Slowest relaxation of a stirred mixture of 4 species

N particles react by
A + C ⇌ A + D, k = 4 forward, 6 back
A + D ⇌ 2B, k = 1 forward, 6 back
2C ⇌ 2D, k = 4 forward, 9 back
C + D ⇌ 2D, k = 2 forward, 3 back
at rates k·nn′/N, or k·n(n − 1)/N for like reactants. Bound the master equation's least nonzero decay rate Δ, over all compositions, as N → ∞.

All bounds are rounded outwards (lower ones down, upper ones up). The percentage width comes from the printed bounds.

Write dp/dt = −Hp/N. Detailed balance holds at A:B:C:D = 3:1:3:2, so H is similar to a sum of positive terms hᵢⱼ, one for each pair of particles. It conserves n(B) + 2n(C) + 2n(D). Two particles: H = [[4,−6,0], [−4,7,−12], [0,−1,12]] on AC,AD,BB; H = [[8,0,−18], [0,2,−6], [−8,−2,24]] on CC,CD,DD; and H = 0 on any other pair. So a pair term has norm at most 30.748.

Upper bounds. The fractions obey a′ = −ad + 6b², b′ = 2ad − 12b², c′ = −4ac + 6ad − 8c² − 2cd + 21d², d′ = 4ac − 7ad + 6b² + 8c² + 2cd − 21d². Near an equilibrium, linear observables are eigenfunctions up to an error of order 1/√N, so each nonzero eigenvalue x of the linearized dynamics is at least Δ. Among the species present, its matrix is minus the Jacobian. For absent species it is instead minus the rate matrix of one such particle in that background, which counts as lost when a reaction leaves two of them. A search for equilibria with low x gave these examples. By composition A:B:C:D,
1:0:0:0 has [[0,0,0,0], [0,0,0,0], [0,0,4,−6], [0,0,−4,7]], x²(x² − 11x + 4) = 0, so Δ ≤ (11 − √105)/2 ≤ 0.376525.
0:0:3:2 has [[2,0,0,0], [0,0,0,0], [0,0,52,−78], [0,0,−52,78]]/5, x²(5x − 2)(x − 26) = 0, so Δ ≤ 2/5.
1:2:36:24 has [[24,−24,0,1], [−48,48,0,−2], [0,0,628,−942], [24,−24,−628,943]]/63, x²(3969x² − 103509x + 113668) = 0, so Δ ≤ 1.149.
3:1:3:2 has [[2,−12,0,3], [−4,24,0,−6], [0,0,64,−96], [2,−12,−64,99]]/9, x²(81x² − 1701x + 4352) = 0, so Δ ≤ 2.982.
3:2:12:8 has [[8,−24,0,3], [−16,48,0,−6], [0,0,220,−330], [8,−24,−220,333]]/25, x²(125x² − 3045x + 6292) = 0, so Δ ≤ 2.280.

Lower bounds. H² sums products of pair terms that coincide (≥ 0), share one particle (T) or are disjoint (R ≥ 0). If T + tR ≥ κH for n particles and some fixed t, averaging over the n-subsets of N particles gives T + tR(n − 3)/(N − 3) ≥ κH(N − 2)/(n − 2). For large N the left side is at most H², so Δ ≥ κ/(n − 2). For n = 3, κ is the least generalized eigenvalue away from the zero mode. On the classes of connected states on which H acts:
AAC,AAD,ABB: H = [[8,−12,0], [−8,14,−12], [0,−2,12]], T = [[80,−132,72], [−88,146,−84], [8,−14,12]], κ² − 11κ + 4 = 0, κ = (11 − √105)/2
ABC,ABD,BBB: H = [[4,−6,0], [−4,7,−36], [0,−1,36]], T = [[0,0,0], [0,24,−864], [0,−24,864]], κ(κ − 24) = 0, κ = 0
ACC,ACD,ADD,BBC,BBD: H = [[16,−6,−18,0,0], [−8,13,−18,−12,0], [−8,−6,38,0,−12], [0,−1,0,12,0], [0,0,−2,0,12]], T = [[160,−36,−288,0,216], [−48,196,−486,−72,144], [−128,−162,818,72,−372], [0,−6,18,0,0], [16,8,−62,0,12]], 9κ⁴ − 277κ³ + 1508κ² + 3800κ + 288 = 0, κ = −1.790
BCC,BCD,BDD: H = [[8,0,−18], [0,2,−6], [−8,−2,24]], T = [[0,0,0], [0,0,0], [0,0,0]], κ² = 0, κ = 0
CCC,CCD,CDD,DDD: H = [[24,0,−18,0], [0,12,−6,−54], [−24,−4,28,−18], [0,−8,−4,72]], T = [[384,0,−360,324], [0,360,60,−2700], [−480,40,548,−1116], [96,−400,−248,3492]], κ³ − 73κ² + 1286κ − 5480 = 0, κ = 6.353
That proves nothing.
For n = 4, t = 1, κ is the least generalized eigenvalue away from the zero mode. On the worst classes of connected states on which H acts:
AAAC,AAAD,AABB: H = [[12,−18,0], [−12,21,−12], [0,−3,12]], T + R = [[240,−396,144], [−264,438,−168], [24,−42,24]], κ² − 22κ + 16 = 0, κ = 11 − √105
AACC,AACD,AADD,ABBC,ABBD,BBBB: H = [[24,−12,−18,0,0,0], [−16,24,−30,−12,0,0], [−8,−10,52,0,−12,0], [0,−2,0,16,−6,0], [0,0,−4,−4,19,−72], [0,0,0,0,−1,72]], T + R = [[544,−300,−432,72,216,0], [−400,826,−1572,−252,360,0], [−192,−524,2124,168,−624,864], [16,−42,84,108,−144,0], [32,40,−208,−96,264,−5184], [0,0,4,0,−72,4320]], κ = 0.3834
ABCC,ABCD,ABDD,BBBC,BBBD: H = [[16,−6,−18,0,0], [−8,13,−18,−36,0], [−8,−6,38,0,−36], [0,−1,0,36,0], [0,0,−2,0,36]], T + R = [[160,−36,−288,0,648], [−48,220,−486,−1080,432], [−128,−162,866,216,−1980], [0,−30,18,864,0], [16,8,−110,0,900]], 9κ⁴ − 709κ³ + 19772κ² − 228328κ + 907584 = 0, κ = 8.812
ACCC,ACCD,ACDD,ADDD,BBCC,BBCD,BBDD: H = [[36,−6,−18,0,0,0,0], [−12,27,−18,−54,−12,0,0], [−24,−12,46,−36,0,−12,0], [0,−8,−8,93,0,0,−12], [0,−1,0,0,20,0,−18], [0,0,−2,0,0,14,−6], [0,0,0,−3,−8,−2,36]], T + R = [[1056,−168,−792,972,0,216,0], [−336,1056,−450,−4104,−336,144,864], [−1056,−300,2102,−3690,144,−492,432], [288,−608,−820,6954,192,120,−1320], [0,−28,18,108,192,0,−432], [48,16,−82,90,0,60,−144], [0,32,24,−330,−192,−48,600]], κ = 0.05548
BCCC,BCCD,BCDD,BDDD: H = [[24,0,−18,0], [0,12,−6,−54], [−24,−4,28,−18], [0,−8,−4,72]], T + R = [[384,0,−360,324], [0,360,60,−2700], [−480,40,548,−1116], [96,−400,−248,3492]], κ³ − 73κ² + 1286κ − 5480 = 0, κ = 6.353
So Δ ≥ 0.0277.

Lower bounds on Δ as n grows. Knabe's version uses only the n-particle gap ε and the pair term's norm, and the other columns are κ/(n − 2):
n | largest matrix | gap ε of H ≥ | Knabe (ε − 30.748)/(n − 2) | t = 0 | t = 1 | t = 100 | seconds
3 | 5 | 3.252 | none | fails (≈ −1.8) | fails (≈ −1.8) | fails (≈ −1.8) | 0.02
4 | 7 | 9.671 | none | fails (≈ −0.41) | 0.0277 | 0.0586 | 0.05
5 | 9 | 12.5 | none | 0.139 | 0.168 | 0.186 | 0.07
7 | 15 | 13.36 | none | 0.245 | 0.268 | 0.281 | 0.09
10 | 26 | 14.55 | none | 0.301 | 0.320 | 0.332 | 0.2
15 | 51 | 16.47 | none | 0.337 | 0.351 | 0.363 | 0.4
25 | 126 | 20.27 | none | 0.361 | 0.3730 | 0.376524 | 1

So 0.376524 ≤ Δ ≤ 0.376525, a width of under 0.001% of the upper bound. A worst state (uncertified) at n = 25, t = 100 has mean composition 94:4:1:1%, against 100:0:0:0% for the best equilibrium above.